Raising a lower bound a few operators at a time: 6 electrons in 5 orbitals of ethanethiol with its C2–S bond stretched to 3.50 Å, with one electron added

Ethanethiol (C₂H₆S, SMILES CCS, with its heavy atoms numbered from the left), with its C2–S bond stretched from 1.83 to 3.50 Å. Bond lengths in Å: S–H9 1.33. We keep 6 electrons in 5 atom-centred combinations of RHF/def2-SVP orbitals, and freeze the other 28. They are 1 = s(S), 2 = sp(S→H9), 3 = s(H9), 4 = p(C2→S), 5 = p(S→C2).

Let a_p and b_p remove an up and a down electron from orbital p, and E_pq = a_p†a_q + b_p†b_q. Then H = Σ h_pq E_pq + ½ Σ (pq|rs) (E_pq E_rs − δ_qr E_ps) is defined by these rounded integrals, with h_pq = h_qp and (pq|rs) = (qp|rs) = (rs|pq). Any others are set to zero. That can drop small repulsion integrals, apart from their mean field, which we add to h. With that and the rounding, this H is only a model of the active space. Energies are in millihartree.
h11 = −2587, h22 = −2419, h33 = −2015, h44 = −1124, h55 = −2154, h12 = −240, h13 = −96, h14 = −7, h15 = −61, h23 = −364, h24 = 3, h25 = −32, h34 = 2, h35 = −12, h45 = −43
(11|11) = 553, (11|22) = 458, (11|33) = 287, (11|44) = 161, (11|55) = 441, (22|22) = 598, (22|33) = 433, (22|44) = 161, (22|55) = 441, (33|33) = 787, (33|44) = 145, (33|55) = 310, (44|44) = 588, (44|55) = 192, (55|55) = 446
(12|12) = 57, (13|13) = 9, (15|15) = 83, (23|23) = 17, (25|25) = 40, (35|35) = 4, (45|45) = 4
(11|12) = −27, (11|13) = 23, (11|15) = −11, (11|23) = −17, (11|25) = −8, (11|45) = −6, (22|12) = 62, (22|13) = −3, (22|23) = 26, (22|24) = −2, (22|25) = 6, (22|34) = −2, (22|45) = −5, (33|12) = 56, (33|13) = −46, (33|15) = −3, (33|23) = 33, (33|25) = 6, (33|34) = −5, (33|35) = −7, (44|13) = 2, (44|14) = −4, (44|15) = 26, (44|25) = 7, (44|35) = 4, (44|45) = −16, (55|12) = 22, (55|13) = 5, (55|15) = 21, (55|25) = 11
(12|13) = −17, (12|15) = −8, (12|23) = 16, (12|35) = −2, (13|23) = −4, (13|25) = −2, (14|15) = −4, (15|23) = −2, (15|25) = 26, (15|35) = 3, (15|45) = 4, (23|25) = 2, (24|25) = −2

Here we add one electron, and keep the same orbitals and geometry.

E₀ is the lowest energy of this finite-basis H for N↑ = 4 up and N↓ = 3 down electrons. Write u_p = a_p†a_p and d_p = b_p†b_p for the occupations. ⟨H⟩ is linear in the moments, the expectation values of normal-ordered products, which make up the reduced density matrices (RDMs). As H is real, we can take the state to be real, so that a product and its adjoint have the same moment. Minimizing ⟨H⟩ over all values of the moments that meet a chosen set of necessary conditions is a semidefinite program, and gives a lower bound (the variational 2-RDM method, or bootstrap).

The N-representability conditions that we impose are:
- Sum rules: ⟨(N↑ − 4)X⟩ = ⟨(N↓ − 3)X⟩ = 0, where X is 1, a_p†a_q or b_p†b_q.
- Box bounds: a product of occupations has a moment between 0 and 1, and any other moment is within ±0.5.
- ⟨A†A⟩ ≥ 0 for each single operator A that is a product of one or two creators or annihilators.
- The square O†O has ⟨O†O⟩ ≥ 0 for every real combination O of the operators in a chosen basis, so that their moment matrix ⟨A†B⟩ is positive semidefinite. It has a block for each way of changing N↑ and N↓: a†a (with b†b and 1), a†b, b†a, aa, ba, bb, a†a†, a†b†, b†b†, a, b, a† and b†. Complete blocks give the P (pair), Q (hole pair) and G (particle–hole) conditions.

This H is small enough to diagonalize, so we do that first. To make a trial state, we take the main kets of the exact lowest state, and optimize and round their amplitudes. This trial state, which we don't normalize, gives an upper bound. In its kets, pq creates the singlet pair a_p†b_q† + a_q†b_p†, pp creates a_p†b_p†, and a lone p creates a_p†.
ψ = 500|11 23 55 4⟩ + 427|11 33 55 4⟩ + 398|11 22 55 4⟩ − 126|11 23 44 5⟩ − 108|11 22 44 5⟩ − 95|11 33 44 5⟩ − 28|22 33 55 4⟩ − 23|13 22 55 4⟩ − 18|11 22 33 4⟩ − 11|23 44 55 1⟩ − 10|12 33 55 4⟩ − 10|22 44 55 1⟩ − 9|11 25 33 4⟩ − 9|33 44 55 1⟩ + 7|11 44 55 3⟩ + 7|22 33 44 5⟩ + 6|11 22 35 4⟩ − 6|11 25 44 3⟩ + 6|11 44 55 2⟩ + 6|13 22 44 5⟩ − 4|11 33 55 2⟩ + 3|11 22 55 3⟩ + 3|12 33 44 5⟩ + 2|11 22 45 3⟩ − 2|11 33 45 2⟩
Its energy is U ≈ −8709.867, and its correlation energy, counted from the determinant of its most occupied natural orbitals, is 15.5. The orbitals hold 2.00, 0.98, 1.03, 1.06 and 1.94 electrons, each rounded separately. By the gap we mean U minus the lower bound, and by a gain or loss a rise or fall of the lower bound. We also solve with complete blocks beforehand, and use that bound and E₀ to judge our progress and decide when to stop.

We start with the operators that act only within orbitals {2, 3, 4, 5}:
Block a†a: all but u1, a1†a2, a1†a3, a1†a4, a1†a5, a2†a1, a3†a1, a4†a1, a5†a1, d1, b1†b2, b1†b3, b1†b4, b1†b5, b2†b1, b3†b1, b4†b1 and b5†b1
Block a†b: all but a1†b1, a1†b2, a1†b3, a1†b4, a1†b5, a2†b1, a3†b1, a4†b1 and a5†b1
Block b†a: all but b1†a1, b1†a2, b1†a3, b1†a4, b1†a5, b2†a1, b3†a1, b4†a1 and b5†a1
Block aa: all but a2a1, a3a1, a4a1 and a5a1
Block ba: all but b1a1, b2a1, b3a1, b4a1, b5a1, b1a2, b1a3, b1a4 and b1a5
Block bb: all but b2b1, b3b1, b4b1 and b5b1
Block a†a†: all but a1†a2†, a1†a3†, a1†a4† and a1†a5†
Block a†b†: all but a1†b1†, a1†b2†, a1†b3†, a1†b4†, a1†b5†, a2†b1†, a3†b1†, a4†b1† and a5†b1†
Block b†b†: all but b1†b2†, b1†b3†, b1†b4† and b1†b5†
Block a: all but a1
Block b: all but b1
Block a†: all but a1†
Block b†: all but b1†
The bound is then −10451.

At each step we look for single operators or small groups that would rule out the current minimizer, and shortlist them, mainly by cheap estimates that use ψ. We try each candidate by solving again, and keep the one that raises the bound most per operator. Those that we show or work through are picked afterwards: the winner, and a sample that favours large gains and violations. Choices are made before rounding, and ties or very near ties are broken arbitrarily. Gains, losses and computed bounds follow from the rounded gaps, so a very small gain or loss shows as zero. Moments, matrix entries, weights and other diagnostics are each rounded from unrounded values, so they can disagree in the last digits, or show as zero when small. Numbers are computed in floating point unless they are called proved. Proved bounds are rounded outwards, and the windows between them come from the printed numbers, as do percentages. By the minimizer we mean the optimal moments, taken near their analytic centre if they aren't unique.

The dual solution is a certificate: it writes ⟨H⟩ as the bound plus nonnegative terms, such as weighted squares. A term's slack is its value in ψ, so the slacks add up to the gap and show where the bound, or ψ, falls short. In a tight certificate, an operator's square can therefore have a large weight only if the operator nearly annihilates ψ. A certificate's split into squares isn't unique, so squares that we quote in different places can come from different splits.

Step 1. The gap is 1741. We try 32 candidates, and show 12.
Terms with most slack, taking at most one from each block: 166(0.5 + ⟨a1†b1†b5a5⟩) has 83; 166(0.5 + ⟨a1†b5†b1a5⟩) has 83; 166(0.5 − ⟨u1b1†b2⟩) has 82.
(a) The minimizer has ⟨u2a1†a5⟩ = 0.5 (0.00 in ψ; coefficient 0 in ⟨H⟩), ⟨u2a1†a4⟩ = 0.5 (0.00 in ψ; coefficient 0 in ⟨H⟩), ⟨u2⟩ = 0.49, ⟨u1u2⟩ = 0.49, ⟨u2u4⟩ = 0.49, ⟨u2u5⟩ = 0.49 and ⟨u2a4†a5⟩ = 0. For O = a1†a2 + 0.7 a4†a2 + 0.7 a5†a2,
⟨O†O⟩ = [⟨u2⟩ − ⟨u1u2⟩] + 0.49[⟨u2⟩ − ⟨u2u4⟩] + 0.49[⟨u2⟩ − ⟨u2u5⟩] − 1.4⟨u2a1†a4⟩ − 1.4⟨u2a1†a5⟩ − 0.98⟨u2a4†a5⟩ = 0.00 + 0.00 + 0.00 − 0.70 − 0.70 + 0.00 = −1.40, against less than 0.01 in ψ.
Adding a1†a2 would constrain ⟨u5a1†a2⟩, ⟨u4a1†a2⟩, ⟨d4a1†a2⟩, ⟨u2a1†a3⟩ and 9 more, whose box-bound terms have slack 44 + 40 + 39 + 33 + 124 = 280. It gains 368.
(b) The minimizer has ⟨a3†b1†b2a5⟩ = 0.5 (0.00 in ψ; coefficient −4 in ⟨H⟩, counting every term with this moment), ⟨d4b1†b2⟩ = 0.5 (0.00 in ψ; coefficient 0 in ⟨H⟩), ⟨u3⟩ = 0.51, ⟨d2⟩ = 0.49, ⟨d4⟩ = 0.06, ⟨u3u5⟩ = 0.51, ⟨d1d2⟩ = 0.49 and ⟨d4a3†a5⟩ = 0.00. For O = b1†b2 − 0.7 a5†a3 − 0.7 d4,
⟨O†O⟩ = [⟨d2⟩ − ⟨d1d2⟩] + 0.49[⟨u3⟩ − ⟨u3u5⟩] + 0.49⟨d4⟩ − 1.4⟨a3†b1†b2a5⟩ − 1.4⟨d4b1†b2⟩ + 0.98⟨d4a3†a5⟩ = 0.00 + 0.00 + 0.03 − 0.70 − 0.70 + 0.00 = −1.37, against 0.03 in ψ.
Adding b1†b2 would constrain ⟨u4b1†b2⟩, ⟨d3b1†b2⟩, ⟨u5b1†b2⟩, ⟨d2b1†b3⟩ and 7 more, whose box-bound terms have slack 55 + 53 + 33 + 21 + 62 = 224. It gains 314.
(c) The minimizer has ⟨u3a1†a4⟩ = 0.5 (0.00 in ψ; coefficient 0 in ⟨H⟩), ⟨u1u3⟩ = 0.51 and ⟨u3u4⟩ = 0.51. For O = a1†a3 + a4†a3,
⟨O†O⟩ = [⟨u3⟩ − ⟨u1u3⟩] + [⟨u3⟩ − ⟨u3u4⟩] − 2⟨u3a1†a4⟩ = 0.00 + 0.00 − 1.00 = −1.00, against less than 0.01 in ψ.
Adding a1†a3 would constrain ⟨d3a1†a3⟩, ⟨u2a1†a3⟩, ⟨u3a1†a2⟩, ⟨d2a1†a3⟩ and 10 more, whose box-bound terms have slack 58 + 33 + 20 + 16 + 85 = 212. It gains 234.
Gains from other candidates: a1†a2, a1†a5 and b1†b5 → 866; a1†a5 → 272; a5†a1 → 222; b1†b3 → 219; b1†b5 → 214; a2†b1 → 72; b1†a1 → 205; a1†b1† → 205; a1†b2† → 117.
We keep a1†a2, which moves an electron from sp(S→H9) to s(S). Since a1†a2 puts an electron into the nearly full s(S), it nearly annihilates ψ, and its square averages to only 0.0017 there. The new certificate has a1†a2 in the square of a1†a2 + 0.15 u2 − 0.13 u5 − 0.13 u4 + …, with weight 757.

In tables, O combines the new operators, and perhaps some already in the basis, so that its square has a negative average at the minimizer.

Step 2. The gap is 1373. We try 31 candidates, and show 9.
The off-diagonal moments that lower the minimizer's energy most, relative to ψ, are ⟨b1†b2⟩ = 0.25 (0.01 in ψ; coefficient −480 in ⟨H⟩), ⟨a1†b1†b5a5⟩ = −0.5 (0.00 in ψ; coefficient 166 in ⟨H⟩) and ⟨a1†b5†b1a5⟩ = −0.5 (0.00 in ψ; coefficient 166 in ⟨H⟩).
The minimizer has ⟨u2b1†b2⟩ = −0.5 (0.01 in ψ; coefficient 124 in ⟨H⟩), ⟨b1†b2⟩ = 0.25 (0.01 in ψ; coefficient −480 in ⟨H⟩), ⟨u2⟩ = 0.48, ⟨d1⟩ = 1, ⟨d2⟩ = 0.49, ⟨u2d1⟩ = 0.48 and ⟨u2d2⟩ = 0.19. For O = a2†b1† + 0.9 a2†b2†,
⟨O†O⟩ = [1 − ⟨u2⟩ − ⟨d1⟩ + ⟨u2d1⟩] + 0.81[1 − ⟨u2⟩ − ⟨d2⟩ + ⟨u2d2⟩] + 1.8[⟨u2b1†b2⟩ − ⟨b1†b2⟩] = 0.00 + 0.18 − 1.35 = −1.17, against 0.18 in ψ.
Adding a2†b1† would constrain ⟨u2b1†b3⟩, ⟨a2†b1†b5a5⟩, ⟨a2†b1†b2a3⟩, ⟨u2b1†b5⟩ and 5 more, whose box-bound terms have slack 27 + 26 + 16 + 15 + 21 = 105. It gains 91.
Other candidates:
add | O | ⟨O†O⟩ | in ψ | gain
a1†a5, a5†a1, b1†b5 | b1†b5 + 0.8 a1†a5 − 0.8 u3 + 0.8 a5†a1 + 0.7 u4 | −5.3 | 0.25 | 612
b1†b2 | b1†b2 + 0.7 a1†a2 − 0.7 a5†a3 | −1.4 | <0.01 | 372
b1†b5 | b1†b5 + 0.6 a4†a5 + 0.6 a5†a2 + 0.6 a5†a3 | −1.8 | <0.01 | 222
b2†b1 | b2†b1 + 0.8 u2 + 0.8 a3†a2 − 0.8 u4 | −1.9 | 0.55 | 321
b5†b1 | b5†b1 + 0.6 a4†a5 + 0.6 a5†a2 + 0.6 a5†a3 | −1.7 | 0.06 | 192
b1†a1 | b1†a1 − 0.7 b2†a2 − 0.7 b3†a3 | −1.4 | <0.01 | 205
b1†a4 | b1†a4 + 0.7 b2†a4 + 0.7 b3†a4 | −1.4 | 0.01 | 94
b1†a5 | b1†a5 + 0.7 b2†a3 + 0.7 b3†a2 | −1.4 | <0.01 | 94
We keep b1†b2, which moves an electron from sp(S→H9) to s(S). Since b1†b2 puts an electron into the nearly full s(S), it nearly annihilates ψ, and its square averages to only 0.0019 there. The new certificate has b1†b2 in the square of b1†b2 + 0.18 d2 + 0.08 a1†a2 − 0.33 + …, with weight 749, and its cross terms with b1†b2 supply all of the coefficient 114 of ⟨a1†b2†b1a2⟩ in ⟨H⟩.

Step 3. The gap is 1001. We try 30 candidates, and show 9.
Slack in each block or other part of the certificate, leaving out any that rounds to zero: box bounds 991, a†a 10.
Off the diagonal, the energy is lowered most by ⟨a1†b1†b5a5⟩ = −0.5 (0.00 in ψ; coefficient 166 in ⟨H⟩), ⟨a1†b5†b1a5⟩ = −0.5 (0.00 in ψ; coefficient 166 in ⟨H⟩), ⟨b1†b3⟩ = 0.40 (0.00 in ψ; coefficient −192 in ⟨H⟩) and ⟨a1†a3⟩ = 0.32 (0.00 in ψ; coefficient −192 in ⟨H⟩).
The minimizer has ⟨u3a1†a5⟩ = 0.5 (0.00 in ψ; coefficient −6 in ⟨H⟩), ⟨u3a1†a4⟩ = 0.5 (0.00 in ψ; coefficient 0 in ⟨H⟩), ⟨u3⟩ = 0.52, ⟨u1u3⟩ = 0.51, ⟨u3u4⟩ = 0.52, ⟨u3u5⟩ = 0.52 and ⟨u3a4†a5⟩ = 0.00. For O = a1†a3 + 0.7 a4†a3 + 0.7 a5†a3,
⟨O†O⟩ = [⟨u3⟩ − ⟨u1u3⟩] + 0.49[⟨u3⟩ − ⟨u3u4⟩] + 0.49[⟨u3⟩ − ⟨u3u5⟩] − 1.4⟨u3a1†a4⟩ − 1.4⟨u3a1†a5⟩ − 0.98⟨u3a4†a5⟩ = 0.01 + 0.00 + 0.00 − 0.70 − 0.70 + 0.00 = −1.39, against less than 0.01 in ψ.
Adding a1†a3 would constrain ⟨d3a1†a3⟩, ⟨u4a1†a3⟩, ⟨u5a1†a3⟩, ⟨u3a1†a5⟩ and 8 more, whose box-bound terms have slack 50 + 25 + 25 + 23 + 43 = 166. It gains 186.
Other candidates:
add | O | ⟨O†O⟩ | in ψ | gain
a1†a5 | a1†a5 + 0.6 a4†a5 + 0.6 b2†b5 + 0.6 b3†b5 | −1.8 | 0.01 | 201
a1†a5, a5†a1, b1†b5 | b1†b5 + 0.8 a1†a5 + 0.8 a5†a1 − 0.8 d3 + 0.7 u4 | −5.3 | 0.24 | 607
a1†a5, b1†b5, b5†b1 | a1†a5 + 0.8 a4†a5 + 0.8 b1†b5 + 0.8 b5†b1 + 0.6 a3†a5 | −5.0 | 0.22 | 615
b1†b5 | b1†b5 + 0.6 a4†a5 + 0.6 a5†a2 + 0.6 a5†a3 | −1.8 | <0.01 | 200
b5†b1 | b5†b1 + 0.6 a4†a5 + 0.6 a5†a2 + 0.6 a5†a3 | −1.7 | 0.06 | 161
a1†b1 | a1†b1 + 0.7 a4†b5 − 0.7 a5†b5 | −1.4 | <0.01 | 149
b1†a1 | b1†a1 + 0.7 b2†a3 + 0.7 b3†a2 | −1.4 | <0.01 | 144
a1†b1† | a1†b1† − 0.7 a4†b5† − 0.7 a5†b2† | −1.4 | <0.01 | 200
We keep a1†a5, b1†b5 and b5†b1. The new certificate has b5†b1 in the square of b5†b3 − 0.99 a1†a5 − 0.49 b5†b1 + 0.45 + …, with weight 172, and its cross terms with b5†b1 supply all of the coefficient 166 of ⟨a1†b1†b5a5⟩ in ⟨H⟩.

Step 4. The gap is 386. We try 29 candidates, and show 14.
Terms with most slack: 114(0.5 + ⟨a1†b1†b2a2⟩) has 55; 96(0.5 − ⟨d3a1†a3⟩) has 47.
(a) The minimizer has ⟨a1†b1†b5a4⟩ = 0.5 (0.00 in ψ; coefficient −8 in ⟨H⟩), ⟨u1⟩ = 1.00, ⟨d5⟩ = 0.91, ⟨u1u4⟩ = 0.99 and ⟨d1d5⟩ = 0.91. For O = a4†a1 − b1†b5,
⟨O†O⟩ = [⟨u1⟩ − ⟨u1u4⟩] + [⟨d5⟩ − ⟨d1d5⟩] − 2⟨a1†b1†b5a4⟩ = 0.01 + 0.00 − 1.00 = −0.99, against less than 0.01 in ψ.
Adding a4†a1 would constrain ⟨u4a1†a3⟩, ⟨a1†b5†b1a4⟩, ⟨d4a1†a4⟩, ⟨a1†b1†b5a4⟩ and ⟨u3a1†a4⟩, whose box-bound terms have slack 28 + 4 + 4 + 4 + 2 = 42. It gains 42.
(b) The minimizer has ⟨u3a1†a4⟩ = 0.5 (0.00 in ψ; coefficient 0 in ⟨H⟩), ⟨a1†b2†b1a3⟩ = 0.5 (0.00 in ψ; coefficient −34 in ⟨H⟩), ⟨u3⟩ = 0.52, ⟨d2⟩ = 0.49, ⟨u1u3⟩ = 0.51, ⟨u3u4⟩ = 0.52, ⟨d1d2⟩ = 0.49 and ⟨a3†b1†b2a4⟩ = 0.00. For O = a1†a3 + 0.7 a4†a3 − 0.7 b1†b2,
⟨O†O⟩ = [⟨u3⟩ − ⟨u1u3⟩] + 0.49[⟨u3⟩ − ⟨u3u4⟩] + 0.49[⟨d2⟩ − ⟨d1d2⟩] − 1.4⟨u3a1†a4⟩ − 1.4⟨a1†b2†b1a3⟩ − 0.98⟨a3†b1†b2a4⟩ = 0.01 + 0.00 + 0.00 − 0.70 − 0.70 + 0.00 = −1.39, against less than 0.01 in ψ.
Adding a1†a3 would constrain ⟨d3a1†a3⟩, ⟨u4a1†a3⟩, ⟨a1†b2†b1a3⟩, ⟨d2a1†a3⟩ and 6 more, whose box-bound terms have slack 47 + 28 + 17 + 5 + 17 = 114. It gains 135.
(c) The minimizer has ⟨a1†b1†b4a5⟩ = 0.5 (0.00 in ψ; coefficient −8 in ⟨H⟩). For A = a1†b1† and B = a5†b4†,
⟨A†A⟩ = 1 − ⟨u1⟩ − ⟨d1⟩ + ⟨u1d1⟩ = 0
⟨A†B⟩ = ⟨a1†b1†b4a5⟩ = 0.5, ⟨B†B⟩ = 1 − ⟨u5⟩ − ⟨d4⟩ + ⟨u5d4⟩ = 0.00
So O = A − B has ⟨O†O⟩ = −1.0, against less than 0.01 in ψ.
Adding a1†b1† would constrain ⟨a1†b1†b2a2⟩, ⟨a1†b1†b3a2⟩, ⟨a1†b1†b2a3⟩, ⟨a1†b1†b3a3⟩ and 3 more, whose box-bound terms have slack 55 + 16 + 16 + 9 + 16 = 112. It gains 112.
Gains from other candidates: a1†a4 → 43; a3†a1 → 116; a5†a1 → 40; b1†b3 → 108; b3†b1 → 88; a1†b1 → 50; b1†a2 → 11; b1†a3 → 51; b1a1 → 85; a1†a4† → 29; a3†b1† → 45.
We keep a1†a3, which moves an electron from s(H9) to s(S).

Step 5. The gap is 250.8. We try 25 candidates, and show 8.
Slack by part: box bounds 243, single operators 1, a†a 7.
Terms with most slack: 114(0.5 + ⟨a1†b1†b2a2⟩) has 55; 96(0.5 − ⟨u3b1†b3⟩) has 47; 42(0.5 + ⟨u1b1†b3⟩) has 21.
(a) The minimizer has ⟨a1†b1†b4a5⟩ = 0.5 (0.00 in ψ; coefficient −8 in ⟨H⟩), ⟨u1d1⟩ = 0.99 and ⟨u5d4⟩ = 0.09. For O = b4a5 − 0.4 b1a1,
⟨O†O⟩ = ⟨u5d4⟩ + 0.16⟨u1d1⟩ − 0.8⟨a1†b1†b4a5⟩ = 0.090 + 0.158 − 0.400 = −0.152, against 0.22 in ψ.
Adding b1a1 would constrain ⟨a1†b1†b2a2⟩, ⟨a1†b1†b3a2⟩, ⟨a1†b1†b2a3⟩, ⟨a1†b1†b3a3⟩ and 3 more, whose box-bound terms have slack 55 + 16 + 16 + 9 + 16 = 112. It gains 84.7.
(b) The minimizer has ⟨a2†b3†b1a5⟩ = 0.5 (0.00 in ψ; coefficient −4 in ⟨H⟩), ⟨a1†b1†b3a2⟩ = 0.5 (0.02 in ψ; coefficient −34 in ⟨H⟩), ⟨u2⟩ = 0.50, ⟨d1⟩ = 1.00, ⟨u1u2⟩ = 0.49, ⟨u2u5⟩ = 0.50, ⟨d1d3⟩ = 0.51 and ⟨u2a1†a5⟩ = 0.00. For O = a1†a2 + a5†a2 − b3†b1,
⟨O†O⟩ = [⟨u2⟩ − ⟨u1u2⟩] + [⟨u2⟩ − ⟨u2u5⟩] + [⟨d1⟩ − ⟨d1d3⟩] − 2⟨u2a1†a5⟩ − 2⟨a1†b1†b3a2⟩ − 2⟨a2†b3†b1a5⟩ = 0.01 + 0.00 + 0.49 + 0.00 − 1.00 − 1.00 = −1.50, against 0.46 in ψ.
Adding b3†b1 would constrain ⟨u3b1†b3⟩, ⟨a1†b1†b3a2⟩, ⟨a1†b1†b3a3⟩, ⟨u2b1†b3⟩ and 5 more, whose box-bound terms have slack 47 + 16 + 9 + 5 + 15 = 92. It gains 98.3.
(c) The minimizer has ⟨a2†b1†b3a5⟩ = 0.5 (0.00 in ψ; coefficient −4 in ⟨H⟩), ⟨a1†b3†b1a2⟩ = 0.5 (0.00 in ψ; coefficient −34 in ⟨H⟩) and ⟨d3⟩ = 0.51. For O = b1†b3 − 0.7 a1†a2 − 0.7 a5†a2,
⟨O†O⟩ = [⟨d3⟩ − ⟨d1d3⟩] + 0.49[⟨u2⟩ − ⟨u1u2⟩] + 0.49[⟨u2⟩ − ⟨u2u5⟩] − 1.4⟨a1†b3†b1a2⟩ − 1.4⟨a2†b1†b3a5⟩ − 0.98⟨u2a1†a5⟩ = 0.00 + 0.00 + 0.00 − 0.70 − 0.70 + 0.00 = −1.40, against less than 0.01 in ψ.
Adding b1†b3 would constrain ⟨u3b1†b3⟩, ⟨a1†b3†b1a2⟩, ⟨a1†b3†b1a3⟩, ⟨u2b1†b3⟩ and 5 more, whose box-bound terms have slack 47 + 17 + 9 + 5 + 15 = 93. It gains 117.4.
Gains from other candidates: a1†b1 → 33.7; a2†b1 → 10.8; b1†a2 → 11.8; b1a2 → 9.7; a1†b1† → 112.4.
We keep b1†b3, which moves an electron from s(H9) to s(S). The new certificate has b1†b3 in the square of b1†b3 + 0.74 b3†b2 − 0.56 d3 + 0.67 + …, with weight 159.

Step 6. The gap is 133.4. We try 28 candidates, and show 9.
Terms with most slack: 114(0.5 + ⟨a1†b1†b2a2⟩) has 55; 34(0.5 − ⟨a1†b1†b3a2⟩) has 16; 34(0.5 − ⟨a1†b1†b2a3⟩) has 16.
(a) The minimizer has ⟨a1†b1†b3a3⟩ = −0.5 (−0.01 in ψ; coefficient 18 in ⟨H⟩), ⟨a1†b1†b2a3⟩ = 0.5 (0.02 in ψ; coefficient −34 in ⟨H⟩), ⟨u1d1⟩ = 0.99, ⟨u3d2⟩ = 0.30, ⟨u3d3⟩ = 0.21 and ⟨u3b2†b3⟩ = 0.25. For O = b3a3 − 0.9 b2a3 + 0.7 b1a1,
⟨O†O⟩ = ⟨u3d3⟩ + 0.81⟨u3d2⟩ + 0.49⟨u1d1⟩ − 1.8⟨u3b2†b3⟩ + 1.4⟨a1†b1†b3a3⟩ − 1.26⟨a1†b1†b2a3⟩ = 0.21 + 0.24 + 0.49 − 0.45 − 0.70 − 0.63 = −0.84, against 0.45 in ψ.
Adding b1a1 would constrain ⟨a1†b1†b2a2⟩, ⟨a1†b1†b3a2⟩, ⟨a1†b1†b2a3⟩, ⟨a1†b1†b3a3⟩ and 3 more, whose box-bound terms have slack 55 + 16 + 16 + 9 + 16 = 112. It gains 85.7.
(b) The minimizer has ⟨a1†b1†b5a4⟩ = 0.5 (0.00 in ψ; coefficient −8 in ⟨H⟩), ⟨u1⟩ = 0.99, ⟨u4⟩ = 1.00, ⟨d1⟩ = 1.00, ⟨d5⟩ = 0.93 and ⟨u4d5⟩ = 0.93. For O = a1†b1† − a4†b5†,
⟨O†O⟩ = [1 − ⟨u1⟩ − ⟨d1⟩ + ⟨u1d1⟩] + [1 − ⟨u4⟩ − ⟨d5⟩ + ⟨u4d5⟩] − 2⟨a1†b1†b5a4⟩ = 0.00 + 0.00 − 1.00 = −1.00, against less than 0.01 in ψ.
Adding a1†b1† would constrain ⟨a1†b1†b2a2⟩, ⟨a1†b1†b3a2⟩, ⟨a1†b1†b2a3⟩, ⟨a1†b1†b3a3⟩ and 3 more, whose box-bound terms have slack 55 + 16 + 16 + 9 + 16 = 112. It gains 112.9.
(c) The minimizer has ⟨u1u4⟩ = 0.99 and ⟨d1d5⟩ = 0.93. For O = a4†a1 − b1†b5,
⟨O†O⟩ = [⟨u1⟩ − ⟨u1u4⟩] + [⟨d5⟩ − ⟨d1d5⟩] − 2⟨a1†b1†b5a4⟩ = 0.00 + 0.00 − 1.00 = −1.00, against less than 0.01 in ψ.
Adding a4†a1 would constrain ⟨a1†b5†b1a4⟩, ⟨d4a1†a4⟩ and ⟨a1†b1†b5a4⟩, whose box-bound terms have slack 4 + 4 + 4 = 12. It gains 12.0.
Gains from other candidates: b1†b4 → 8.0; b2†b1 → 76.2; a1†b1 → 8.0; a1†b2, a1†b4 and a5†b1 → 16.8; b1†a4, b4†a1 and b5†a1 → 7.9; a1†b5† → 0.7.
We keep a1†b1†, which puts a pair into s(S). To see why a1†b1† and a2†b2† go together, note that a1†b1†|22 33 55 4⟩ = a2†b2†|11 33 55 4⟩. These kets have amplitudes −28 and 427 in ψ, so they cancel in a1†b1† + 0.066 a2†b2†. Its square averages to 0.0000013 in ψ, against 0.00093 for a1†b1† alone. The new certificate has a1†b1† in the square of a1†b1† + 0.1 a5†b5† + 0.08 a2†b2† + …, with weight 710, and its cross terms with a1†b1† supply all of the coefficient 114 of ⟨a1†b1†b2a2⟩ in ⟨H⟩.

Step 7. The gap is 20.50. We try 29 candidates.
Slack by part: box bounds 15.8, single operators 0.1, a†a 3.4, a†b 0.1, b†a 0.1, a†b† 1.0.
Off the diagonal, the energy is lowered most by ⟨a1†b5†b1a4⟩ = 0.5 (0.00 in ψ; coefficient −8 in ⟨H⟩), ⟨d4a1†a4⟩ = 0.5 (0.00 in ψ; coefficient −8 in ⟨H⟩), ⟨a1†b4†b1a5⟩ = 0.5 (0.00 in ψ; coefficient −8 in ⟨H⟩) and ⟨u4b1†b4⟩ = 0.5 (0.02 in ψ; coefficient −8 in ⟨H⟩).
As a check, we then solve for each operator not yet in block a†a, with these gains: u1 → 0.00; a1†a4 → 7.96; a2†a1 → 1.60; a3†a1 → 1.97; a4†a1 → 8.01; a5†a1 → 1.02; d1 → 0.00; b1†b4 → 7.84; b2†b1 → 1.61; b3†b1 → 1.91; b4†b1 → 3.86.
And for each not yet in block a†b: a1†b1 → 8.30; a1†b2 → 0.72; a1†b3 → 0.78; a1†b4 → 4.13; a1†b5 → 0.06; a2†b1 → 0.69; a3†b1 → 0.65; a4†b1 → 3.82; a5†b1 → 0.01.
And for each not yet in block b†a: b1†a1 → 8.11; b1†a2 → 0.00; b1†a3 → 0.01; b1†a4 → 3.79; b1†a5 → 0.00; b2†a1 → 1.20; b3†a1 → 1.20; b4†a1 → 0.02; b5†a1 → 0.02.
And for each not yet in block ba: b1a1 → 0.05; b2a1 → 0.03; b3a1 → 0.04; b4a1 → 3.62; b5a1 → 0.00; b1a2 → 0.00; b1a3 → 0.01; b1a4 → 3.56; b1a5 → 0.00.
The best of these is also the best of our candidates. We keep a1†b1, which flips the spin in s(S).

Step 8. The gap is 12.20. We try 27 candidates, and show 7.
Terms with most slack: 8.0(0.5 − ⟨d4a1†a4⟩) has 4.0; 8.0(0.5 − ⟨u4b1†b4⟩) has 3.8; the square of a1†a5 + 0.53 a5†a2 − 0.44 a5†a3 + 0.26 a3†a5 + … with weight 259 has 0.9.
Off the diagonal, the energy is lowered most by ⟨d4a1†a4⟩ = 0.5 (0.00 in ψ; coefficient −8 in ⟨H⟩), ⟨u4b1†b4⟩ = 0.5 (0.02 in ψ; coefficient −8 in ⟨H⟩), ⟨a1†b5†b2a5⟩ = −0.04 (0.00 in ψ; coefficient 52 in ⟨H⟩) and ⟨d3a1†a3⟩ = 0.026 (0.007 in ψ; coefficient −92 in ⟨H⟩).
add | O | ⟨O†O⟩ | in ψ | gain
a1†a4 | a1†a4 − 0.9 d4 | −0.84 | 0.048 | 3.97
a4†a1 | a4†a1 − 0.9 d4 | −0.85 | 0.047 | 4.01
a1†b4 | a1†b4 + a4†b4 | −1.0 | <0.01 | 4.18
b4a1 | b4a1 − b4a4 | −0.88 | 0.12 | 3.67
b1a4 | b4a4 − 0.4 b1a4 | −0.18 | 0.20 | 3.57
a1†b4† | a1†b4† − a4†b4† | −1.0 | <0.01 | 4.89
a1†b5† | a1†b5† + a4†b5† | −0.25 | <0.001 | 1.12
We keep a1†b4†, which puts a pair into s(S) and p(C2→S).

Step 9. The gap is 7.31. We try 27 candidates, and show 7.
Slack by part: box bounds 3.8, single operators 0.1, a†a 2.5, a†b 0.1, a†b† 0.8.
Terms with most slack: 8.0(0.5 − ⟨u4b1†b4⟩) has 3.8; the square of b1†b3 − 0.87 u3 + 0.85 d2 + 0.7 a1†a3 + … with weight 129 has 0.8.
Off the diagonal, the energy is lowered most by ⟨u4b1†b4⟩ = 0.5 (0.02 in ψ; coefficient −8 in ⟨H⟩), ⟨d3a1†a3⟩ = 0.024 (0.007 in ψ; coefficient −92 in ⟨H⟩), ⟨a1†a3⟩ = 0.004 (−0.004 in ψ; coefficient −192 in ⟨H⟩) and ⟨d3a1†a2⟩ = −0.019 (−0.005 in ψ; coefficient 112 in ⟨H⟩).
add | O | ⟨O†O⟩ | in ψ | gain
b1†b4 | b1†b4 − 0.8 u4 + 0.6 u5 | −0.93 | 0.032 | 3.84
b4†b1 | u4 − 0.9 u5 − 0.6 b4†b1 | −0.41 | 0.35 | 3.88
a4†b1 | a4†b1 + a4†b4 | −1.0 | <0.01 | 3.81
a5†b1 | a5†b1 − a5†b4 | −0.33 | 0.001 | 0.01
b1†a4 | b1†a4 + 0.4 b4†a4 | −0.25 | 0.14 | 3.78
b1a4 | b4a4 − 0.4 b1a4 | −0.18 | 0.20 | 3.59
a4†b1† | a4†b1† − a4†b4† | −1.0 | <0.01 | 3.81
We keep b4†b1, which moves an electron from s(S) to p(C2→S). Note that b5†b1|11 23 44 5⟩ = b4†b1|11 23 55 4⟩. These kets have amplitudes −126 and 500 in ψ, so they cancel in b5†b1 + 0.25 b4†b1. Its square averages to 0.00080 in ψ, against 0.057 for b5†b1 alone.

If a square averages to −v at the minimizer, forcing it up to zero should raise the bound by about kv²/2, where k is its stiffness. A new operator often gains more than that, since it allows other squares too. One extra solve gives the stiffness of every square: 1/k = gᵀ(∇²Φ)⁻¹g, where g is the gradient of that average with respect to the independent moments, and Φ = −μ Σ log det is the interior-point solver's barrier, summed over the blocks and scalar inequalities, at the central path's point with μ = gap/200. These estimates can be a poor guide, so we leave them out at steps where box bounds account for much of the gap, and out of a step's table, or its set of worked examples, if that has an estimate far above the gap.

Step 10. The gap is 3.43. We try 28 candidates, and show 12.
(a) The minimizer has ⟨a1†b1†b2a3⟩ = 0.033 (0.017 in ψ; coefficient −34 in ⟨H⟩) and ⟨a1†b1†b3a3⟩ = −0.026 (−0.013 in ψ; coefficient 18 in ⟨H⟩). For A = b1†b3, B = b1†b2, C = a2†a3 and D = a3†a1,
⟨A†A⟩ = ⟨d3⟩ − ⟨d1d3⟩ = 0.0033
⟨A†B⟩ = ⟨b2†b3⟩ − ⟨d1b2†b3⟩ = 0.0007, ⟨B†B⟩ = ⟨d2⟩ − ⟨d1d2⟩ = 0.0040
⟨A†C⟩ = ⟨a2†b3†b1a3⟩ = −0.022, ⟨B†C⟩ = ⟨a2†b2†b1a3⟩ = 0.016, ⟨C†C⟩ = ⟨u3⟩ − ⟨u2u3⟩ = 0.50
⟨A†D⟩ = ⟨a1†b1†b3a3⟩ = −0.026, ⟨B†D⟩ = ⟨a1†b1†b2a3⟩ = 0.033, ⟨C†D⟩ = 0, ⟨D†D⟩ = ⟨u1⟩ − ⟨u1u3⟩ = 0.49
So O = A − 0.9B + 0.1C + 0.1D has ⟨O†O⟩ = −0.0032, against 0.0026 in ψ.
Adding a3†a1 would give the enlarged matrix the lowest eigenvalue −0.0075, whose eigenvector's square has stiffness 29000, which suggests a gain of 0.82. It gains 1.67.
(b) The minimizer has ⟨a3†b1†b4a4⟩ = −0.011 (0.000 in ψ; coefficient 0 in ⟨H⟩) and ⟨a2†b1†b4a4⟩ = 0.009 (0.000 in ψ; coefficient 0 in ⟨H⟩). For A = b1†a4, B = b4†a2 and C = b4†a3,
⟨A†A⟩ = ⟨u4⟩ − ⟨u4d1⟩ = 0.004
⟨A†B⟩ = −⟨a2†b1†b4a4⟩ = −0.009, ⟨B†B⟩ = ⟨u2⟩ − ⟨u2d4⟩ = 0.460
⟨A†C⟩ = −⟨a3†b1†b4a4⟩ = 0.011, ⟨B†C⟩ = ⟨a2†a3⟩ − ⟨d4a2†a3⟩ = 0.458, ⟨C†C⟩ = ⟨u3⟩ − ⟨u3d4⟩ = 0.483
So O = A + 0.5B − 0.5C has ⟨O†O⟩ = −0.0093, against 0.0080 in ψ.
Adding b1†a4 would give eigenvalue −0.0077 and stiffness 4.3, so we expect less than 0.01. It gains 0.01.
Gains from other candidates: a2†a1 → 1.47; b1†b4 → 0.04; b3†b1 → 1.42; a1†b4 → 0.28; a5†b1 → 0.02; b1†a3 → 0.10; b3†a1 → 0.71; a1†b2† → 1.03; a1†b5† → 0.34; a3†b1† → 0.46.
We keep a3†a1, which moves an electron from s(S) to s(H9).

Step 11. The gap is 1.760. We try 30 candidates, and show 7.
Slack by part: single operators 0.04, a†a 1.36, a†b 0.13, a†b† 0.23.
Terms with most slack: the square of u2 − 0.8 d3 + 0.77 b1†b3 − 0.71 + … with weight 131 has 0.39; the square of a1†b1† + 0.16 a5†b5† + 0.12 a2†b2† + 0.06 a3†b3† + … with weight 677 has 0.18; the square of a5†b4 − 0.93 a3†b4 + 0.92 a2†b4 + 0.44 a2†b3 + … with weight 46 has 0.09.
Off the diagonal, the energy is lowered most by ⟨b1†b3⟩ = 0.002 (−0.004 in ψ; coefficient −192 in ⟨H⟩), ⟨a1†b1†b2a2⟩ = −0.021 (−0.014 in ψ; coefficient 114 in ⟨H⟩) and ⟨u3b1†b3⟩ = 0.014 (0.007 in ψ; coefficient −92 in ⟨H⟩).
add | lowest eigenvector of the enlarged matrix | eigenvalue −v | eigenvector's square in ψ | k | kv²/2 | gain
a5†a1 | 0.7 a5†a1 − 0.5 b3†b4 − 0.5 b2†b4 + 0.1 b3†b5 + … | −0.024 | 0.0002 | 480 | 0.14 | 0.254
b3†b1 | 0.5 a1†a2 − 0.4 a1†a3 − 0.3 u2 − 0.09 b3†b1 + … | −0.0032 | 0.00051 | 72000 | 0.37 | 0.659
a1†b4 | 0.7 a1†b4 + 0.5 a5†b3 + 0.4 a5†b2 + 0.2 a2†b5 + … | −0.027 | 0.0002 | 430 | 0.16 | 0.204
b1a3 | 0.7 b4a2 + 0.4 b3a3 − 0.3 b3a2 − 0.07 b1a3 + … | −0.0010 | 0.00091 | 5700 | 0.003 | 0.013
a1†a3† | 0.7 a1†a3† + 0.7 a2†a3† − 0.2 a2†a4† + 0.1 a2†a5† + … | −0.00047 | 0 | 150000 | 0.017 | 0.039
a1†b2† | 0.7 a1†b2† − 0.7 a5†b4† + 0.2 a5†b5† − 0.08 a3†b4† + … | −0.017 | 0.0003 | 570 | 0.082 | 0.414
b1†b2†, b1†b3† | 0.7 b1†b2† − 0.5 b1†b3† − 0.5 b2†b3† + 0.1 b3†b5† + … | −0.00046 | 0.000011 | 310000 | 0.033 | 0.070
We keep b3†b1, which moves an electron from s(S) to s(H9).

Step 12. The gap is 1.101. We try 30 candidates, and show 12.
Slack by part: single operators 0.04, a†a 0.90, a†b 0.04, a†b† 0.11, b†b† 0.01.
Terms with most slack: the square of b1†b2 − 0.62 d4 − 0.6 d5 − 0.53 a1†a5 + … with weight 172 has 0.27; the square of a1†b1† + 0.19 a5†b5† + 0.13 a2†b2† − 0.08 a4†b4† + … with weight 500 has 0.07.
(a) The minimizer has ⟨a1†b3†b4a5⟩ = 0.016 (0.000 in ψ; coefficient 0 in ⟨H⟩), ⟨a1†b2†b4a5⟩ = 0.015 (0.000 in ψ; coefficient 0 in ⟨H⟩), ⟨u1⟩ = 0.997, ⟨d4⟩ = 0.060, ⟨u1u5⟩ = 0.996, ⟨d2d4⟩ = 0.031, ⟨d3d4⟩ = 0.029 and ⟨d4b2†b3⟩ = 0.029. For O = a5†a1 − 0.7 b2†b4 − 0.7 b3†b4,
⟨O†O⟩ = [⟨u1⟩ − ⟨u1u5⟩] + 0.49[⟨d4⟩ − ⟨d2d4⟩] + 0.49[⟨d4⟩ − ⟨d3d4⟩] − 1.4⟨a1†b2†b4a5⟩ − 1.4⟨a1†b3†b4a5⟩ − 0.98⟨d4b2†b3⟩ = 0.001 + 0.014 + 0.015 − 0.021 − 0.022 − 0.028 = −0.041, against 0.0014 in ψ.
Adding a5†a1 would give eigenvalue −0.022 and stiffness 520, so we expect 0.13. It gains 0.236.
(b) The minimizer has ⟨d3⟩ = 0.514, ⟨u1d4⟩ = 0.060 and ⟨u5d3⟩ = 0.513. For O = a1†b4 + a5†b3,
⟨O†O⟩ = [⟨d4⟩ − ⟨u1d4⟩] + [⟨d3⟩ − ⟨u5d3⟩] − 2⟨a1†b3†b4a5⟩ = 0.000 + 0.001 − 0.032 = −0.031, against 0.0008 in ψ.
Adding a1†b4 would give eigenvalue −0.025 and stiffness 420, so we expect 0.13. It gains 0.196.
(c) The minimizer has ⟨a2†b1†b4a4⟩ = 0.010 (0.000 in ψ; coefficient 0 in ⟨H⟩). For A = a2†b1† and B = a4†b4†,
⟨A†A⟩ = 1 − ⟨u2⟩ − ⟨d1⟩ + ⟨u2d1⟩ = 0
⟨A†B⟩ = ⟨a2†b1†b4a4⟩ = 0.010, ⟨B†B⟩ = 1 − ⟨u4⟩ − ⟨d4⟩ + ⟨u4d4⟩ = 0.000
So O = A − B has ⟨O†O⟩ = −0.020, against 0.0005 in ψ.
Adding a2†b1† would give eigenvalue −0.012 and stiffness 8.2, so we expect 0.001. It gains 0.301.
Gains from other candidates: a2†a1 → 0.511; b2†b1 → 0.418; a2†b1 → 0.029; b1a2 and b1a3 → 0.004; a1†a2† → 0.047; a1†a4† → 0.035; a1†b2† → 0.333; a1†b3† → 0.288; b1†b2†, b1†b3† and b1†b4† → 0.180.
We keep a2†a1, which moves an electron from s(S) to sp(S→H9). The operator a2†a1 + a3†a1 puts an electron into the bonding combination of sp(S→H9) and s(H9), φ2 + φ3 (where φ_p is orbital p), which already holds 0.99 up electrons. So its square averages to only 0.020 in ψ, against 0.51 for a2†a1 alone.

Step 13. The gap is 0.590. We try 30 candidates, and show 9.
add | eigenvector | −v | in ψ | k | kv²/2 | gain
a5†a1 | 0.7 a5†a1 − 0.5 b3†b4 − 0.5 b2†b4 + 0.1 b3†b5 + … | −0.022 | 0.0002 | 640 | 0.15 | 0.202
b1†b4 | 0.7 b1†b4 + 0.5 a4†a3 − 0.4 a4†a2 + 0.2 a5†a2 + … | −0.022 | 0.0003 | 3.7 | 0.001 | 0.066
a1†b4 | 0.7 a1†b4 + 0.5 a5†b3 + 0.5 a5†b2 + 0.06 a2†b5 + … | −0.022 | 0.0001 | 300 | 0.073 | 0.152
a5†b1 | 0.7 a5†b1 − 0.6 a2†b4 + 0.2 a3†b4 + 0.2 a4†b4 + … | −0.0057 | 0.00026 | 10 | <0.001 | 0.014
b1a3, b1a4 | 0.7 b4a4 − 0.5 b4a2 − 0.3 b4a3 − 0.2 b5a4 + … | −0.00051 | 0.00052 | 1200 | <0.001 | 0.000
a1†b2† | 0.7 a1†b2† − 0.7 a5†b4† + 0.2 a5†b5† − 0.07 a5†b3† + … | −0.016 | 0.0002 | 370 | 0.047 | 0.185
a1†b3† | 0.7 a1†b3† − 0.7 a5†b4† + 0.2 a5†b5† − 0.06 a5†b3† + … | −0.016 | 0.0002 | 260 | 0.033 | 0.164
a5†b1† | 0.7 a5†b1† + 0.4 a2†b2† + 0.4 a2†b3† − 0.2 a5†b4† + … | −0.0036 | 0.00022 | 1100 | 0.007 | 0.083
b1†b5† | 0.9 b1†b5† − 0.3 b2†b4† + 0.2 b3†b5† − 0.2 b3†b4† + … | −0.0012 | 0.00041 | 5900 | 0.004 | 0.015
We keep a5†a1, which moves an electron from s(S) to p(S→C2).

Step 14. The gap is 0.388. We try 28 candidates, and show 9.
Slack by part: single operators 0.006, a†a 0.330, a†b 0.033, b†a 0.002, a†b† 0.017.
Terms with most slack: the square of u4 + 0.92 u5 + 0.85 u3 − 1.96 + … with weight 332 has 0.12.
add | eigenvector | −v | in ψ | k | kv²/2 | gain
b1†b4 | 0.7 b1†b4 + 0.5 a4†a3 − 0.4 a4†a2 + 0.2 a5†a2 + … | −0.028 | 0.0002 | 3.1 | 0.001 | 0.067
b2†b1 | 0.5 b5†b4 − 0.3 a5†a2 + 0.3 a5†a3 − 0.3 b2†b1 + … | −0.0018 | 0.00053 | 4500 | 0.007 | 0.099
a4†b1 | 0.7 a4†b1 − 0.5 a3†b4 + 0.5 a2†b4 − 0.1 a2†b5 + … | −0.025 | 0.0004 | 2.9 | 0.001 | 0.003
b1†a3 | 0.6 b1†a3 + 0.5 b5†a3 + 0.3 b2†a3 + 0.3 b3†a3 + … | −0.00048 | 0.00036 | 5100 | 0.001 | 0.004
b1†a4 | 0.8 b1†a4 + 0.4 b4†a2 − 0.4 b4†a3 − 0.08 b5†a3 + … | −0.020 | 0.0048 | 2.9 | 0.001 | 0.001
a1†a2† | 0.7 a1†a2† − 0.7 a2†a3† + 0.2 a3†a5† − 0.09 a3†a4† + … | −0.00033 | 0 | 510000 | 0.028 | 0.042
a1†a3† | 0.7 a1†a3† + 0.7 a2†a3† − 0.2 a2†a4† + 0.1 a2†a5† + … | −0.00033 | 0 | 440000 | 0.024 | 0.041
a1†b2† | 0.7 a1†b2† + 0.4 a3†b3† + 0.3 a3†b2† + 0.3 a2†b2† + … | −0.00057 | 0.000010 | 0.67 | <0.001 | 0.064
b1†b5† | 0.9 b1†b5† − 0.3 b2†b4† + 0.2 b3†b5† − 0.2 b2†b5† + … | −0.0012 | 0.00042 | 8900 | 0.006 | 0.021
We keep b2†b1, which moves an electron from s(S) to sp(S→H9). The operator b2†b1 + b3†b1 puts an electron into the bonding combination of sp(S→H9) and s(H9), φ2 + φ3, which already holds 0.99 down electrons. So its square averages to only 0.020 in ψ, against 0.51 for b2†b1 alone.

Step 15. The gap is 0.289. We try 26 candidates, and show 8.
Slack by part: single operators 0.010, a†a 0.233, a†b 0.030, b†a 0.002, a†b† 0.014.
add | eigenvector | −v | in ψ | k | kv²/2 | gain
b1†b4 | 0.7 b1†b4 + 0.5 a4†a3 − 0.4 a4†a2 + 0.1 a5†a2 + … | −0.021 | 0.0002 | 3.1 | 0.001 | 0.057
a4†b1 | 0.7 a4†b1 − 0.5 a3†b4 + 0.4 a2†b4 − 0.1 a2†b5 + … | −0.019 | 0.0004 | 3.0 | 0.001 | 0.004
a5†b1 | 0.7 a5†b1 − 0.7 a2†b4 + 0.2 a3†b4 + 0.1 a2†b5 + … | −0.0041 | 0.00026 | 8.4 | <0.001 | 0.007
b1†a4 | 0.8 b1†a4 − 0.4 b4†a3 + 0.4 b4†a2 − 0.1 b5†a3 + … | −0.015 | 0.0043 | 3.1 | <0.001 | 0.001
b1†a5 | 0.8 b1†a5 − 0.5 b5†a2 − 0.3 b4†a2 + 0.2 b5†a3 + … | −0.0013 | 0.0010 | 22 | <0.001 | 0.001
a2†b1† | 0.7 a2†b1† − 0.7 a4†b4† + 0.2 a5†b4† + 0.03 a2†b4† + … | −0.013 | <0.0001 | 6.1 | 0.001 | 0.059
a3†b1† | 0.7 a3†b1† + 0.7 a4†b4† − 0.06 a5†b4† + … | −0.016 | <0.0001 | 5.8 | 0.001 | 0.043
a5†b1† | 0.7 a5†b1† + 0.6 a4†b4† + 0.1 a2†b2† − 0.1 a1†b4† + … | −0.0015 | 0.00013 | 1800 | 0.002 | 0.036
We keep a2†b1†, which puts a pair into s(S) and sp(S→H9). The new certificate has a2†b1† in the square of a2†b1† + 0.31 a2†b2† + 0.25 a1†b1† + 0.16 a5†b5† + …, with weight 312, and its cross terms with a2†b1† supply −192 of the coefficient −480 of ⟨b1†b2⟩ in ⟨H⟩.

With 17 operators added, the bound is −8710.097 and the gap is 0.230. We stop here, because little is left to gain in this way.

To judge what completing one block would gain, we can add up kv²/2 over the negative eigenvectors that it would have at the last minimizer:
block | lowest eigenvalue | Σ kv²/2 | gain
a†a | −0.0043 | 0.002 | 0.048
a†b | −0.0039 | <0.001 | 0.144
b†a | −0.00094 | <0.001 | 0.043
aa | 0.0015 | 0 | 0.000
ba | −0.00032 | <0.001 | 0.021
bb | 0.0001 | 0 | 0.000
a†a† | −0.00023 | 0.022 | 0.030
a†b† | −0.0039 | <0.001 | 0.165
b†b† | −0.00031 | 0.009 | 0.016
Completing every block, which gives all of P, Q and G, would leave a gap of 0.022. Adding the T1 and T2 conditions as well, ⟨O†O + OO†⟩ ≥ 0 for every cubic O, would leave 0.018.

To see which of the first 14 choices still matter, we take each out of the final basis in turn:
operators | gain when added | loss if removed now
a1†a2 | 368 | 0.693
b1†b2 | 372 | 0.352
a1†a5, b1†b5, b5†b1 | 615 | 103.9
a1†a3 | 135 | 1.573
b1†b3 | 117.4 | 0.258
a1†b1† | 112.9 | 5.33
a1†b1 | 8.30 | 4.06
a1†b4† | 4.89 | 4.01
b4†b1 | 3.88 | 3.88
a3†a1 | 1.67 | 0.113
b3†b1 | 0.659 | 0.100
a2†a1 | 0.511 | 0.055
a5†a1 | 0.202 | 0.218
b2†b1 | 0.099 | 0.104

The sum-of-squares certificate for the conditions that we chose, rounded to rational numbers and verified in exact arithmetic, proves E₀ ≥ −8710.098. These are some of its main squares:
weight | operator | slack
444 | d2 − 0.79 u3 − 0.6 u5 − 0.58 u4 + … | 0.020
349 | a1†a2 + 0.31 d3 − 0.23 u4 − 0.22 b1†b3 + … | 0.030
204 | u2 − 0.8 d3 + 0.67 a3†a2 − 0.47 a2†a3 + … | 0.012
195 | a3†b2† + 0.57 a3†b3† + 0.33 a2†b2† − 0.26 a2†b3† + … | 0.0002
153 | a2†b3† + 0.68 a3†b3† + 0.53 a2†b2† + 0.22 a5†b4† + … | 0.0003
123 | u3 − 0.69 d5 + 0.63 u5 − 0.64 + … | 0.012
The operator u2 − a2†a3 takes an electron from the antibonding combination of sp(S→H9) and s(H9), φ2 − φ3, which holds only 0.012 up electrons. So its square averages to only 0.022 in ψ, against 0.49 for u2 alone.

With the trial state, we have proved −8710.098 ≤ E₀ ≤ −8709.867, a window of 0.231, or 1.5% of ψ's correlation energy. Our earlier diagonalization gave E₀ ≈ −8709.885, so the lower bound is off by 0.213 and the upper by 0.018.